Three electrons on a sphere around a monopole

Three electrons move on a continuous sphere of radius R = 0.5 bohr, pierced evenly by two flux quanta (all Landau levels, no Zeeman term). In units of R and ħ²/mR², and with kinetic momenta π, H = Σ½πᵢ² + ΣV over three pairs, with V = 0.5/r along the chord r. E is the lowest level with S = 3/2, L = 0.

Bounds are rounded outwards (lower ones down, upper ones up); a tiny safety margin can shift even round values. Gaps come from the printed numbers.

Shells l = 1, 2, 3, 4, … have energies 0.5, 2.5, 5.5, 9.5, … This symmetry first occurs in the configuration (1)³, and has 1, 1, 1, 1, 1, 1, 1, … multiplets at kinetic energies 1.5, 5.5, 8.5, 10.5, 11.5, 15.5, 16.5, … So r ≤ 2 gives E ≥ 1.5 + 3 × 0.25 = 2.25.

In Legendre polynomials 1/r = ΣPₖ and r = 4/3 − (4/5)P₁ − (4/21)P₂ − (4/45)P₃ − … By exchange symmetry and angular momentum J, that state and the first of some other symmetries have these numbers of pairs.
pair | J | ⟨1/r⟩ = ⟨P₀⟩ + ⟨P₁⟩ + … | ⟨r⟩ | S = 3/2, L = 0 | S = 1/2, L = 1 | S = 1/2, L = 2 | S = 1/2, L = 0
(1)², antisymmetric | 1 | 1 − 1/4 − 1/20 = 7/10 | 54/35 | 3 | 3/2 | 3/2 | 0
(1)², symmetric | 0 | 1 − 1/2 + 1/10 = 3/5 | 12/7 | 0 | 2/3 | 0 | 0
(1)², symmetric | 2 | 1 + 1/4 + 1/100 = 63/50 | 198/175 | 0 | 5/6 | 3/2 | 1
(1)(2), antisymmetric | 1 | 1 − 3/10 + 1/10 − 3/35 = 5/7 | 164/105 | 0 | 0 | 0 | 3/2
(1)(2), symmetric | 1 | 1 − 1/5 − 1/5 + 3/35 = 24/35 | 32/21 | 0 | 0 | 0 | 1/2
For S = 3/2, L = 0, first order is 1.5 + 0.5 × (2.1000), so E ≤ 2.551. Bazley's V ≥ Π(ΠV⁻¹Π)⁻¹Π, with Π projecting on this configuration, puts 1/⟨r⟩ for ⟨1/r⟩, giving 1.5 + 0.5 × (1.9444) ≈ 2.472. The untouched levels start at 5.5, so E ≥ 2.472.

Projecting V + c on all products under a kinetic cut leaves the others above cut − 3c. For example 1/(V + 14.6) ≈ 0.0663 − 0.00197P₁ − 0.00181P₂ − 0.00169P₃ − … Against Rayleigh–Ritz there, relative to the Coulomb shift 1.04:
cut | multiplets | c | lower | upper | gap | time
8.5 | 2 | 1.9 | 2.5397 | 2.5455 | 0.56% | 20 ms
16.5 | 6 | 4.6 | 2.5431 | 2.5442 | 0.11% | 50 ms
26.5 | 13 | 7.9 | 2.54363 | 2.54405 | 0.040% | 0.16 s
46.5 | 28 | 14.6 | 2.54385 | 2.54400 | 0.014% | 2.1 s
At the last cut c = 0 would give 2.54284. Altogether 2.54385 ≤ E ≤ 2.54400. In the trial state's main configurations, the projected (and trial) state has weight 0.999 (0.999) in (1)³ and 0.001 (0.001) in (1)(2)², and its pairs average P₁ ≈ −0.262 (−0.262), P₂ ≈ −0.051 (−0.051) and P₃ ≈ 0.004 (0.004).

The same method encloses those other symmetries' lowest levels.
symmetry | first in | first order | lowest level | against E
S = 1/2, L = 1 | (1)³ | 1.5 + 0.5 × (1.0500 + 0.4000 + 1.0500) ≈ 2.750 | [2.690, 2.701] | 0.14600 to 0.15715 above
S = 1/2, L = 2 | (1)³ | 1.5 + 0.5 × (1.0500 + 1.8900) ≈ 2.970 | [2.865, 2.886] | 0.32100 to 0.34215 above
S = 1/2, L = 0 | (1)²(2) | 3.5 + 0.5 × (1.2600 + 1.0714 + 0.3429) ≈ 4.837 | [4.770, 4.787] | 2.22600 to 2.24315 above